Spectral gap of a quantum graph with seven vertices and 14 wires

The wires are CD, CE, EG, FG of length 1; AF, AG, BF, BG, CF of length 2; AB, AC, BE, DE, DG of length 3. The Hamiltonian is −d²/dx², with ψ continuous and outgoing slopes that add up to zero at each vertex, so λ₁ = 0. Bound the gap λ₂. Does deleting a wire raise it or lower it?

Bounds are rounded outwards (lower ones down, upper ones up). Percentages and ratios come from the printed bounds.

No single cut disconnects the graph, so rearrangement compares it with a ring of the same length 29: λ₂ ≥ 4π²/841 ≥ 0.0469.

From above, take ψ linear on each wire, with A = −6, B = −7, C = 6, D = 11, E = 5, F = −3, G = 0.

wire | ℓ | ∫ψ′² | ∫ψ | ∫ψ²
AB | 3 | 1/3 | −39/2 | 127
AC | 3 | 48 | 0 | 36
AF | 2 | 9/2 | −9 | 42
AG | 2 | 18 | −6 | 24
BE | 3 | 48 | −3 | 39
BF | 2 | 8 | −10 | 158/3
BG | 2 | 49/2 | −7 | 98/3
CD | 1 | 25 | 17/2 | 223/3
CE | 1 | 1 | 11/2 | 91/3
CF | 2 | 81/2 | 3 | 18
DE | 3 | 12 | 24 | 201
DG | 3 | 121/3 | 33/2 | 121
EG | 1 | 25 | 5/2 | 25/3
FG | 1 | 9 | −3/2 | 3
all | 29 | 1825/6 | 4 | 2428/3

With its mean removed, λ₂ ≤ (1825/6)/(2428/3 − 4²/29) = 52925/140728 ≤ 0.3761.

On all such functions, ∫ψ′² − 0.36∫ψ² has the diagonal (0.4667, 0.4667, 1.993, 0.8267, 1.707, 1.66, 2.253) and the off-diagonals −1.06 for ℓ = 1, −0.62 for ℓ = 2 and −0.5133 for ℓ = 3. Of its pivots 0.467, −0.098, 4.68, 0.587, 3.61, 0.946, 4.25, one is negative, so these functions' gap exceeds 0.36. The rest of a general ψ vanishes at the vertices, adds its energy without a cross term, and costs at least π²/9. By Cauchy–Schwarz, 1/λ₂ ≤ 1/0.36 + 9/π², so λ₂ ≥ 0.2710. Dividing the wires into equal elements, the same two arguments give:

length | nodes | lower | upper | width/upper | time
1 | 22 | 0.311 | 0.322 | 3.4% | 1 ms
1/2 | 51 | 0.3129 | 0.3155 | 0.82% | 2 ms
1/4 | 109 | 0.31331 | 0.31394 | 0.20% | 10 ms
1/8 | 225 | 0.31339 | 0.31356 | 0.054% | 50 ms

On a wire of length ℓ, a solution of energy k² is fixed by its end values, which allows an exact count. The number of levels below k² is Σ⌊kℓ/π⌋ plus the number of negative Gaussian pivots of the vertex matrix with diagonal Σ cot kℓ and off-diagonals −1/sin kℓ.

Here every kℓ is below π, so only the pivots count.

k | pivots, A to G | count
0.55984 | 0.751, −0.598, 5.26, 0.703, 3.57, 0.017, 0.388 | 1
0.55985 | 0.750, −0.598, 5.26, 0.703, 3.56, 0.015, −0.886 | 2

The count alone gives 0.313420 ≤ λ₂ ≤ 0.313433, and its lower bound is 6.7 times the first one.

Deleting a wire removes both a connection and some length. The same count is repeated for each wire.

deleted | trial ψ at its vertices | new λ₂ ≥ | new λ₂ ≤ | change of midpoint
AC | −6, 6 | 0.27295 | 0.27296 | −13%
BE | −7, 5 | 0.27686 | 0.27687 | −12%
DG | 11, 0 | 0.30960 | 0.30961 | −1.2%
CF | 6, −3 | 0.27063 | 0.27065 | −14%
BG | −7, 0 | 0.29113 | 0.29114 | −7.1%
AG | −6, 0 | 0.29106 | 0.29107 | −7.1%
DE | 11, 5 | 0.38203 | 0.38204 | +22%
CD | 6, 11 | 0.24083 | 0.24084 | −23%
EG | 5, 0 | 0.25797 | 0.25798 | −18%
BF | −7, −3 | 0.31406 | 0.31407 | +0.20%
AF | −6, −3 | 0.31660 | 0.31661 | +1.0%
FG | −3, 0 | 0.29448 | 0.29449 | −6.0%
AB | −6, −7 | 0.37259 | 0.37260 | +19%
CE | 6, 5 | 0.31681 | 0.31682 | +1.1%

Among these, the largest rise is 22%, for DE, and the largest fall is 23%, for CD.